Branching on symmetry in a 2-RDM bound: one C=O bond and two lone pairs of cyclobutanone with its O–C2 bond stretched to 1.35 Å

Cyclobutanone (C₄H₆O, SMILES O=C1CCC1, with its heavy atoms numbered from the left), with its O–C2 bond stretched from 1.20 to 1.35 Å. Its heavy atoms lie in the yz plane. We keep 8 electrons in 6 localized RHF/6-31G* orbitals, and freeze the other 30. Filled in the mean field: 1 = σ(O–C2), 2 = sp(O), 3 = py(O), 4 = πx(O–C2). Empty: 5 = πx*(O–C2), 6 = σ*(O–C2).

H = Σ h_pq E_pq + ½ Σ (pq|rs)(E_pq E_rs − δ_qr E_ps), where E_pq = a_p†a_q + b_p†b_q, and a and b annihilate up and down electrons. Our bounds are for this finite model, defined by these rounded integrals, with h_pq = h_qp, (pq|rs) = (qp|rs) = (rs|pq) and all others zero. All energies are in millihartree.
h11 = −5286, h22 = −5267, h33 = −4863, h44 = −4427, h55 = −3411, h66 = −3898, h12 = −405, h16 = −846, h26 = −80, h45 = −874
(11|11) = 842, (11|22) = 551, (11|33) = 633, (11|44) = 604, (11|55) = 544, (11|66) = 735, (22|22) = 867, (22|33) = 714, (22|44) = 596, (22|55) = 444, (22|66) = 545, (33|33) = 745, (33|44) = 583, (33|55) = 451, (33|66) = 586, (44|44) = 579, (44|55) = 488, (44|66) = 563, (55|55) = 548, (55|66) = 549, (66|66) = 700
(12|12) = 20, (13|13) = 59, (14|14) = 66, (15|15) = 25, (16|16) = 184, (23|23) = 116, (24|24) = 79, (25|25) = 46, (26|26) = 45, (34|34) = 27, (35|35) = 12, (36|36) = 30, (45|45) = 145, (46|46) = 30, (56|56) = 40
(11|12) = 33, (11|16) = 76, (11|26) = 72, (11|45) = 58, (22|16) = 164, (22|26) = −62, (22|45) = 203, (33|12) = 39, (33|16) = 161, (33|26) = 12, (33|45) = 159, (44|12) = 29, (44|16) = 91, (44|26) = 25, (44|45) = 109, (55|12) = 4, (55|16) = −23, (55|26) = 40, (55|45) = −24, (66|12) = 17, (66|16) = 47, (66|26) = 55, (66|45) = 38
(12|16) = 33, (12|26) = 19, (12|45) = 21, (13|23) = 48, (13|36) = 31, (14|24) = 37, (14|25) = 32, (14|46) = 10, (14|56) = 43, (15|24) = 15, (15|25) = 5, (15|46) = 26, (15|56) = −11, (16|26) = −13, (16|45) = 126, (23|36) = 25, (24|25) = 58, (24|46) = 17, (24|56) = 15, (25|46) = 7, (25|56) = 18, (26|45) = −21, (34|35) = 16, (46|56) = −2

We want a narrow window on the energy E of the lowest singlet. Does symmetry help more than further positivity conditions? The variational 2-RDM (two-electron reduced density matrix) lower bound, or bootstrap, is a semidefinite program. Its unknowns are the one- and two-body moments (expectation values), and it minimizes ⟨H⟩ under conditions that the true state meets. The moments that it finds, the minimizer, need not be those of any state. They can be taken real, and averaged over spin rotations and the changes of orbitals' signs that leave H unchanged. We start with the sum rules ⟨N⟩ = 8, ⟨E_pq N⟩ = 8⟨E_pq⟩ and ⟨S²⟩ = 0, and with ⟨O†O⟩ ≥ 0 for every O that removes two electrons (the P condition), adds two (Q) or moves one (G). Our plan from the start is to branch on a symmetry. In the first step we compare that with some cheap conditions, and then we set a target for the gap. At each later step we try further conditions, going on to larger ones, up to a limit, if none gains much. We shortlist them by their results, and from that list keep the cheapest that meets the target, or else the cheapest that gains at least half as much as the best.

For orbital 1, say, α1 = a1†a1, β1 = b1†b1, α1′ = 1 − α1, n1 = E11, m1 = 2 − n1, S1 is its spin, and z1, s1 and d1 project on zero, single and double occupation. A configuration lists the number of electrons in each orbital. The upper bound comes from a trial state, here the lowest singlet eigenvector, at −22733.742. Its main configurations, with their weights rounded down, are 222200 94.1%, 222020 2.6%, 122111 1.3%, 222110 0.78%, 022202 0.48%, 212111 0.17%. Numbers are computed in floating point unless they are called proved. Proved bounds are rounded outwards. Unproved energies and gains can be off by 1 in their last digit, as we round them so that they add up. Working uses the printed numbers, an expectation value given without working uses the unrounded moments, and a 0 may be a small number rounded.

Step 1. P, Q and G give −22736.262, which leaves a gap of 2.520. We show a few of the moments, rounded, in units of 10⁻⁵. We mostly pick ones that differ a lot from the trial state's, or that a test below depends on.
moment | meaning | trial state | minimizer
m4 | holes in πx(O–C2) | 7960 | 8460
n5 | electrons in πx*(O–C2) | 8046 | 8606
z3 | py(O) empty | 33 | 58
m4n5 | holes in πx(O–C2) times electrons in πx*(O–C2) | 13456 | 14618
S1·S3 | spin correlation of σ(O–C2) and py(O) | 0 | 17
E61² | a pair from σ(O–C2) to σ*(O–C2) | −14182 | −15091
E61E54 | electrons from σ(O–C2) to σ*(O–C2) and from πx(O–C2) to πx*(O–C2) | −21121 | −22194
Against the trial state, the minimizer changes the terms of H that move no electrons by +5.14. Among the others, it saves most on moving two electrons from σ(O–C2) and πx(O–C2) to πx*(O–C2) and σ*(O–C2) (−2.99), then a pair from σ(O–C2) to σ*(O–C2) (−1.67), then an electron from πx(O–C2) to πx*(O–C2) (−1.34).

To find the numbered tests, we scan thousands of simple inequalities at the minimizer, and pick a few that it breaks, favouring short ones with a large estimated gain.

(1) The spin of σ(O–C2) can couple to py(O) only while that holds one electron, and S1·S3 is −¾ in a singlet and ¼ in a triplet. So S1·S3 ≤ ¼ s3.
⟨¼ s3 − S1·S3⟩ = ¼(14) − 17 = −13.5, which is impossible. The trial state gives 0.

Erdahl's T1 condition is ⟨O†O + OO†⟩ ≥ 0 for any sum O of products of three annihilators. The three-body terms cancel. T2 is like T1, but for products of a creator followed by two annihilators. Braces limit O to some orbitals. Three sets in braces give the orbitals for each of O's three factors. Doublet or quartet limits O to that spin. We can ask that a few orbitals have a positive reduced density matrix, with only the electron numbers and spins that the other orbitals can complete. Its higher moments are new unknowns, shared with any other condition on those orbitals.
A condition's cost is its number of Lagrange multipliers: one for an equation or inequality, and r(r + 1)/2 for each spin block with r rows, which makes 2034 for P, Q and G. Its least eigenvalue is that of its matrix at the current minimizer, in the moments' units, with a row for each distinct product of operators. Its gain is the rise in the bound when we add it and solve again. A density matrix has a row for each allowed state. Higher moments are chosen to make the least eigenvalue as large as possible, even where kept conditions share them.
To search for good orbitals for a type of condition, we estimate the gains of many choices, solve with up to three of the most promising, and list the best. Other candidates may just take the orbitals of a numbered test. In all we solve with 12 conditions, and list 6.
condition | cost | least eigenvalue | gain
density matrix of {1,3} | 15 | −6.7 | 0.042
(1) for every choice of orbitals | 30 | – | 0.024
T1 on {2,4,5} | 37 | −12 | 0.004
quartet T2 on {1,2,5} | 45 | −15 | 0.085
T1 on {4,5}{4,5}{1,2,6} | 84 | −208 | 0.297
density matrix of {1,2,6} | 91 | −4.2 | 0.255

Now consider symmetry. Every term of H changes the number of electrons in {3}, {4,5} or {1,2,6} by an even amount, so an eigenstate can be taken to have a definite parity there, which is that of the number of singly occupied orbitals.
{3} is even in the trial state, which requires −s3 = 0. The minimizer has ⟨−s3⟩ = −14, which shows that it mixes in the other parity.
{4,5} is even in the trial state, which requires −s4 + s5 = 0. The minimizer has ⟨−s4 + s5⟩ = −2315 + 2297 = −18, which shows that it mixes in the other parity.
{1,2,6} is even in the trial state, which requires four inequalities. The minimizer does worst on s1 + s2 − s6 ≥ 0, with ⟨s1 + s2 − s6⟩ = 1541 + 227 − 1664 = 104, which passes this test.

We can add the density matrix of such a set with both parities, or branch: solve once with only its even states and once with only its odd ones, and take the lower of the two bounds.
orbitals | both parities | even | odd | gain
{3} | −22736.262 | −22736.224 | −22526.115 | 0.038
{4,5} | −22736.262 | −22736.215 | −22527.706 | 0.047
{1,2,6} | −22736.007 | −22735.928 | −22319.907 | 0.334
As planned, we branch. Going by the table, we pick {1,2,6}, which gains more than the best of the conditions above, though we put a low cap on their cost. The density matrix with both parities already gives 0.255 of that gain. Adding all of T1 instead would gain 1.231 at a cost of 2695. The odd branch is already above the trial state, so only the even one needs more work, and its gap is 2.186. We set a target of 0.4. From now on, a density matrix keeps only the states that can occur in that branch.

Step 2.
moment | meaning | trial state | minimizer
n5 | electrons in πx*(O–C2) | 8046 | 8629
z3 | py(O) empty | 33 | 58
m4n5 | holes in πx(O–C2) times electrons in πx*(O–C2) | 13456 | 14711
S3·S5 | spin correlation of py(O) and πx*(O–C2) | 0 | −26
E61E54 | electrons from σ(O–C2) to σ*(O–C2) and from πx(O–C2) to πx*(O–C2) | −21121 | −22153

The negative eigenvalues of the whole T1 matrix, over spin orbitals, add up to −1817 in those units, with most weight on products of the orbitals 456 (20%), 145 (19%), 156 (11%) and 155 (7%). Those of T2 add up to −13015, led by 5†45 (6%), 4†45 (6%), 4†15 (5%) and 1†45 (5%).

(2) W = 3 S3·S4 + 2 S3·S5 vanishes unless py(O) has an unpaired electron. If only orbital 4 has one too, W ≥ −9/4, and if only 5 has, W ≥ −3/2. If both have, W is 5/4 in the quartet and −5/4 ± ½√7 in the doublets. So, rounding down, W ≥ −(21/8) s3.
⟨(21/8) s3 + 3 S3·S4 + 2 S3·S5⟩ = (21/8)(8) + 3(−6) + 2(−26) = −49, which is impossible. The trial state gives 0.

(3) X = β3′ + α5 − α3′ takes integer values, so X(X − 1) ≥ 0.
⟨½X(X − 1)⟩ = ⟨α3′ − α3′β3′ − α3′α5 + β3′α5⟩ = 62 − 58 − 38 + 21 = −13, which is impossible. The trial state gives 0.

T2′ extends T2 by letting each of its two squares add its own single annihilators, on any of the same orbitals, to O.
We solve with 26 conditions, and list 12. From a long list like this one we also drop some at random, but never the best of all.
condition | cost | least eigenvalue | gain
(2) alone | 1 | – | 0.030
(3) alone | 1 | – | 0.035
(3) for every choice of orbitals | 30 | – | 0.036
T2 on {3,5} | 39 | −13 | 0.035
quartet T2 on {1,4,5} | 45 | −53 | 0.115
density matrix of {3,4,5} | 49 | −14 | 0.073
T1 on {5}{4,5}{1,2,6} | 51 | −236 | 0.283
density matrix of {1,4,5} | 80 | −19 | 0.206
T1 on {4,5}{4,5}{1,2,6} | 84 | −239 | 0.307
T2′ on {1,6}†{4}{4,5} | 108 | −210 | 0.130
quartet T2 on {1,2,4}†{1,5,6}{4,5,6} | 171 | −153 | 0.410
T1 on {1,4,5,6} | 220 | −220 | 0.253
We keep T1 on {5}{4,5}{1,2,6}, and the gap falls to 1.903.

Step 3. The unit is now 10⁻⁴.
moment | meaning | trial state | minimizer
m4 | holes in πx(O–C2) | 796 | 830
n5 | electrons in πx*(O–C2) | 805 | 850
z3 | py(O) empty | 3 | 6
S3·S5 | spin correlation of py(O) and πx*(O–C2) | 0 | −7
E61² | a pair from σ(O–C2) to σ*(O–C2) | −1418 | −1506

The negative eigenvalues of T1 add up to −108, led by 156 (22%), 456 (10%), 166 (9%) and 146 (8%). Those of T2 add up to −811, led by 4†15 (5%), 4†16 (5%), 5†45 (5%) and 4†45 (4%).

(4) The spin of py(O) can't pair fully with πx(O–C2) and πx*(O–C2) at once. They have spin j ≤ 1, and its product with a spin ½ is at least −(j + 1)/2. So S3·(S4 + S5) ≥ −s3.
⟨s3 + S3·S4 + S3·S5⟩ = 5 + (−1) + (−7) = −3, which is impossible. The trial state gives 0.

We solve with 34 conditions, and list 12.
condition | cost | least eigenvalue | gain
quartet T2 on {3,4,5} | 45 | −2.7 | 0.064
(4) for every choice of orbitals | 60 | – | 0.040
T1 on {6}{5,6}{1,2,4,5} | 72 | −4.1 | 0.021
quartet T2 on {1,2,4}†{1,5,6}{4,5,6} | 171 | −4.3 | 0.243
T1 on {1,4,5,6} | 220 | −5.6 | 0.059
T2′ on {1,2,4,5}†{6}{5,6} | 263 | −2.7 | 0.096
density matrices of {1,3,5}, {2,3,5}, {3,4,5} and {3,5,6} | 289 | −1.8 | 0.142
T2 on {3,4,5} | 423 | −2.7 | 0.064
T2′ on {3,4,5} | 606 | −2.7 | 0.064
T2 on {1,4,6}†{5,6}{1,4,5} | 681 | −9.4 | 0.246
T1 on {1,2,4,5,6} | 875 | −11 | 0.488
T2 on {1,2,4,5}†{5,6}{1,2,4} | 1476 | −7.6 | 0.358
We keep T2 on {1,4,6}†{5,6}{1,4,5}, and the gap falls to 1.657.

Step 4. The unit is now 10⁻⁵.
moment | meaning | trial state | minimizer
d5 | πx*(O–C2) doubly occupied | 2855 | 3041
m4 | holes in πx(O–C2) | 7960 | 8246
n5 | electrons in πx*(O–C2) | 8046 | 8424
S3·S5 | spin correlation of py(O) and πx*(O–C2) | 0 | −25
E61E54 | electrons from σ(O–C2) to σ*(O–C2) and from πx(O–C2) to πx*(O–C2) | −21121 | −22072
Against the trial state, the minimizer changes the terms of H that move no electrons by +3.65. Among the others, it saves most on moving two electrons from σ(O–C2) and πx(O–C2) to πx*(O–C2) and σ*(O–C2) (−2.14), then a pair from πx(O–C2) to πx*(O–C2) (−1.29), then a pair from σ(O–C2) to σ*(O–C2) (−0.77).

The negative eigenvalues of T1 add up to −589, led by 156 (18%), 456 (11%), 166 (9%) and 155 (8%). Those of T2 add up to −5667, led by 4†15 (6%), 5†45 (6%), 5†46 (6%) and 4†45 (5%).

(5) This tests the spins and occupations of σ(O–C2), πx(O–C2) and πx*(O–C2) with the T2 operators u = b3†a3a4, v = b5†a4a5, w = b1†a1a4 and x = b4†a1a6, writing (u,v) for ⟨u†v + vu†⟩.
(u,u) = ⟨α3β3′α4 + α3′β3α4′⟩ = ⟨β3′ − α3′β3′ + α3′α4′ − β3′α4′⟩ = 59 − 53 + 2 − 5 = 3
(v,v) = ⟨α4α5β5′ + α4′α5′β5⟩ = ⟨α5 − α4′α5 + α4′β5 − α5β5⟩ = 4212 − 4036 + 3003 − 3041 = 138
(w,w) = ⟨α1β1′α4 + α1′β1α4′⟩ = ⟨β1′ − α1′β1′ + α1′α4′ − β1′α4′⟩ = 1337 − 567 + 231 − 589 = 412
(x,x) = ⟨α1β4′α6 + α1′β4α6′⟩ = ⟨α1′ − α1′β4′ − α1′α6 + β4′α6⟩ = 1337 − 589 − 1270 + 601 = 79
(u,v) = ⟨a3†b5†b3a5⟩ = 17
(u,w) = ⟨−a1†b3†b1a3⟩ = 10
(u,x) = 0
(v,w) = ⟨a1†b5†b1a5⟩ = −226
(v,x) = 0
(w,x) = ⟨−a6†b1†b4a4⟩ = −48
For O = 4u − 3v − 2w − x, (O,O) = 16(3) + 9(138) + 4(412) + 79 − 24(17) − 16(10) − 8(0) + 12(−226) + 6(0) + 4(−48) = −455, which is impossible. The trial state gives 183. Mixing in 455/638 ≈ 71% of the trial state would repair it, so alone it can close at most that much of the gap.

We solve with 18 conditions, and list 10.
condition | cost | least eigenvalue | gain
(5) alone | 1 | – | 0.034
T1 on {1,4,5,6} | 220 | −6.6 | 0.003
quartet T2 on {1,4,5,6} | 300 | −34 | 0.143
T2′ on {1,2,4,5,6}†{5,6}{5,6} | 480 | −55 | 0.387
T1 on {1,2,4,5,6} | 875 | −72 | 0.266
T1 on {1,5}{1,2,3,4,6}{2,3,4,5,6} | 1411 | −76 | 0.400
T2 on {1,3,4,5}†{4,6}{1,3,5} | 1476 | −16 | 0.049
T2 on {1,4,6}†{1,2,6}{1,4,5} | 1626 | −35 | 0.289
all of T1 | 2695 | −89 | 0.527
T2 on {1,4,5,6}†{4,5,6}{1,2,4,5,6} | 4236 | −133 | 0.641
The last addition has cut the gain of T1 on {1,4,5,6} from 0.059 to 0.003. We keep T2′ on {1,2,4,5,6}†{5,6}{5,6}, and the gap falls to 1.270.

Step 5.
moment | meaning | trial state | minimizer
n5 | electrons in πx*(O–C2) | 8046 | 8434
z3 | py(O) empty | 33 | 53
m3n5 | holes in py(O) times electrons in πx*(O–C2) | 26 | 202
S3·S5 | spin correlation of py(O) and πx*(O–C2) | 0 | −33
E61E54 | electrons from σ(O–C2) to σ*(O–C2) and from πx(O–C2) to πx*(O–C2) | −21121 | −21645

The negative eigenvalues of T1 add up to −710, led by 456 (17%), 116 (13%), 166 (11%) and 156 (10%). Those of T2 add up to −6534, led by 1†45 (6%), 4†45 (5%), 5†16 (5%) and 5†46 (4%).

(6) W = S3·S5 − 2 S1·S3 vanishes unless py(O) has an unpaired electron. If only orbital 5 has one too, W ≥ −¾, and if only 1 has, W ≥ −½. If both have, W is −¼ in the quartet and ¼ ± ½√7 in the doublets. So, rounding down, W ≥ −(9/8) s3.
⟨(9/8) s3 + S3·S5 − 2 S1·S3⟩ = (9/8)(21) + (−33) − 2(16) ≈ −41, which is impossible. The trial state gives 0.

We solve with 8 conditions, and list 6.
condition | cost | least eigenvalue | gain
(6) alone | 1 | – | 0.035
(6) for every choice of orbitals | 120 | – | 0.036
T2 on {1,4,5,6} | 2380 | −103 | 0.144
all of T1 | 2695 | −155 | 0.337
T2′ on {1,2,4,5,6}†{5,6}{1,4,5,6} | 2810 | −169 | 0.561
T2 on {1,4,5,6}†{4,5,6}{1,2,4,5,6} | 4236 | −158 | 0.379
We keep all of T1, and the gap falls to 0.933.

Step 6.
moment | meaning | trial state | minimizer
m4 | holes in πx(O–C2) | 7960 | 8122
n5 | electrons in πx*(O–C2) | 8046 | 8263
z3 | py(O) empty | 33 | 43
S1·S3 | spin correlation of σ(O–C2) and py(O) | 0 | 10
E61E54 | electrons from σ(O–C2) to σ*(O–C2) and from πx(O–C2) to πx*(O–C2) | −21121 | −21603

The negative eigenvalues of T2 add up to −1985, led by 4†45 (7%), 5†45 (6%), 6†16 (4%) and 1†16 (3%).

(7) X = α1′ + β3′ − α3′ takes integer values, so X(X − 1) ≥ 0.
⟨½X(X − 1)⟩ = ⟨α3′ − α1′α3′ + α1′β3′ − α3′β3′⟩ = 44 − 14 + 7 − 43 = −6, which is impossible. The trial state gives 0.

We solve with 9 conditions, and list 5.
condition | cost | least eigenvalue | gain
(7) alone | 1 | – | 0.006
T2′ on {1,2,6}†{4,5}{1,2,6} | 1252 | −16 | 0.057
quartet T2 on {1,2,4,5,6} | 1275 | −23 | 0.117
T2 on {1,2,4,5,6} | 9150 | −76 | 0.482
T2′ on {1,2,4,5,6} | 10455 | −130 | 0.783
We keep T2′ on {1,2,4,5,6}, and the gap falls to 0.150.

That meets the target. Without branching, the same additions and the density matrix of {1,2,6} with both parities would leave 0.155. For comparison, the even branch would leave 1.134 with all of T1 at a cost of 2695, or 0.091 with all of T2′ at a cost of 30201.

For the conditions that we kept, the Lagrange multipliers write H as a constant plus terms with nonnegative expectation values (a sum-of-squares certificate, too long to print). Rounding them and the trial state, checking in exact arithmetic and rounding the result outwards proves that the odd branch is at least −22319.907, and that −22733.893 ≤ E ≤ −22733.741.
Evaluating the certificate in the trial state shows where the remaining gap is, rounded so as to add up: 0.007 in Q, 0.009 in G, 0.001 in the density matrix of {1,2,6}, 0.014 in all of T1 and 0.119 in T2′ on {1,2,4,5,6}. The other conditions have under 0.001 each.